Bottom of the lowest band, from local energies, in an orthorhombic lattice with space group Pnnn

A particle in the infinite continuum has H = −∇² + V, where

V = −0.8 C₁ − 0.5 C₂ − C₃
C₁ = sin x sin z
C₂ = sin y sin z
C₃ = cos x cos y cos z

The coordinates are the phases bᵢ·r of the cell's reciprocal basis, so ∇² = ∂x² + 1.5∂y² + 0.5∂z², with energies in units of ħ²b₁²/2m. Reciprocal vectors G = (h, j, l) have integer entries, and |G|² = h² + 1.5j² + 0.5l². Bound the least energy E₀, which is measured from V's mean.

Bounds are rounded outwards (lower ones down, upper ones up). Percentages come from the printed numbers.

Term by term V ≥ −(0.8×1 + 0.5×1 + 1×1) = −2.3, and subdividing the cell proves V ≥ v = −1.31. To improve on E₀ ≥ −1.31, write H = (∇ + ∇S)†·(∇ + ∇S) + ε, with S real and periodic. Here ε = V + ∇²S − |∇S|² is the local energy of exp(−S). The first term is nonnegative and annihilates exp(−S), so min ε ≤ E₀ ≤ max ε (Barta).

Build S from C₁, C₂ and C₃. Each symmetrized wave C below has −∇²C = tC, so its coefficient in ∇Cᵢ·∇Cⱼ is that in CᵢCⱼ times (tᵢ + tⱼ − t)/2.

wave | t | size at most
C₁ | 1.5 | 1
C₂ | 2 | 1
C₃ | 3 | 1
C₄ = cos 2z | 2 | 1
C₅ = sin x sin y | 2.5 | 1
C₆ = cos 2x | 4 | 1
C₇ = sin x sin y cos 2z | 4.5 | 1
C₈ = cos 2x cos 2z | 6 | 1
C₉ = cos 2y | 6 | 1
C₁₀ = sin 2x cos y sin 2z | 7.5 | 1
C₁₁ = cos 2y cos 2z | 8 | 1
C₁₂ = cos x sin 2y sin 2z | 9 | 1
C₁₃ = cos 2x cos 2y | 10 | 1
C₁₄ = cos 2x cos 2y cos 2z | 12 | 1

C₁² = 1/4 − (1/4) C₄ − (1/4) C₆ + (1/4) C₈, so |∇C₁|² = 3/8 − (1/8) C₄ + (1/8) C₆ − (3/8) C₈
C₁C₂ = (1/2) C₅ − (1/2) C₇, so ∇C₁·∇C₂ = (1/4) C₅ + (1/4) C₇
C₁C₃ = (1/4) C₁₀, so ∇C₁·∇C₃ = −(3/8) C₁₀
C₂² = 1/4 − (1/4) C₄ − (1/4) C₉ + (1/4) C₁₁, so |∇C₂|² = 1/2 − (1/4) C₄ + (1/4) C₉ − (1/2) C₁₁
C₂C₃ = (1/4) C₁₂, so ∇C₂·∇C₃ = −(1/2) C₁₂
C₃² = 1/8 + (1/8) C₄ + (1/8) C₆ + (1/8) C₈ + (1/8) C₉ + (1/8) C₁₁ + (1/8) C₁₃ + (1/8) C₁₄, so |∇C₃|² = 3/8 + (1/4) C₄ + (1/8) C₆ − (1/8) C₁₁ − (1/4) C₁₃ − (3/8) C₁₄

For S = s₁C₁ + s₂C₂ + s₃C₃, ε has mean −0.375 s₁² − 0.5 s₂² − 0.375 s₃², and its terms include C₁ times −0.8 − 1.5 s₁, C₂ times −0.5 − 2 s₂ and C₃ times −1 − 3 s₃.

The coefficients −8/15, −0.25 and −1/3 would make ∇²S cancel V. Tuned for a term-by-term estimate, S = −0.5 C₁ − 0.25 C₂ − 0.33 C₃ gives
ε = −0.1658375 − 0.05 C₁ − 0.01 C₃ + 0.01965 C₄ − 0.0625 C₅ − 0.0448625 C₆ − 0.0625 C₇ + 0.09375 C₈ − 0.015625 C₉ + 0.12375 C₁₀ + 0.0448625 C₁₁ + 0.0825 C₁₂ + 0.027225 C₁₃ + 0.0408375 C₁₄.
The waves add up to at most 0.6781 in size, so E₀ ≥ −0.844.

Tuned for the true minimum, S = −0.41 C₁ − 0.22 C₂ − 0.26 C₃ gives
ε = −0.1125875 − 0.185 C₁ − 0.06 C₂ − 0.22 C₃ + 0.0162125 C₄ − 0.0451 C₅ − 0.0294625 C₆ − 0.0451 C₇ + 0.0630375 C₈ − 0.0121 C₉ + 0.07995 C₁₀ + 0.03265 C₁₁ + 0.0572 C₁₂ + 0.0169 C₁₃ + 0.02535 C₁₄.
Subdivision proves −0.326 ≤ ε ≤ 0.25 everywhere.

Since min ε is concave in S, it can be maximized numerically, and then proved by subdivision. The listed waves join S in order of their terms' sizes in the last ε above. The shortfall is measured from the upper end of −0.17375 ≤ E₀ ≤ −0.17374, which Ritz's method and a Schur complement give in 556 fully symmetric functions (the ground state is positive, so it has that symmetry).

waves in S | rounded coefficients of C₁, C₂, C₃ | E₀ ≥ | relative shortfall | time
C₁, C₂ and C₃ | −0.41, −0.22, −0.26 | −0.326 | 88% | 0.1 s
+ C₈, C₁₀ | −0.46, −0.22, −0.29 | −0.270 | 55% | 0.5 s
+ C₅, C₇, C₁₂ | −0.47, −0.22, −0.29 | −0.265 | 53% | 0.6 s
+ C₄, C₆, C₉, C₁₁, C₁₃, C₁₄ | −0.50, −0.24, −0.31 | −0.198 | 14% | 0.4 s
+ 14 more from the previous row's ε | −0.52, −0.25, −0.32 | −0.1834 | 5.6% | 0.7 s

Second-order perturbation theory gives −0.8²×(1/4)/1.5 − 0.5²×(1/4)/2 − 1²×(1/8)/3 ≈ −0.1796, which is provably too low, by about 3.4% of |E₀|.

Scale V by λ, and compare the first row's bound and relative shortfall with those of the Schur complement on the 6 functions of least t, which lowers λV among the rest to a floor proved afresh for each λ. Barta's bounds use the unrounded coefficients.

λ | E₀ at most | floor of λV | rounded coefficients in S | Barta | Schur
0.25 | −0.01119947 | −0.326 | −0.13, −0.061, −0.081 | −0.0263 (135%) | −0.01120047 (0.0089%)
1 | −0.17374 | −1.31 | −0.41, −0.22, −0.26 | −0.326 (88%) | −0.1748 (0.61%)
4 | −2.07 | −5.21 | −1.0, −0.60, −0.59 | −2.59 (25%) | −2.59 (25%)
16 | −13.99 | −20.9 | −2.3, −1.4, −1.2 | −14.71 (5.1%) | −20.2 (44%)

Barta's bound is the higher only at λ = 16.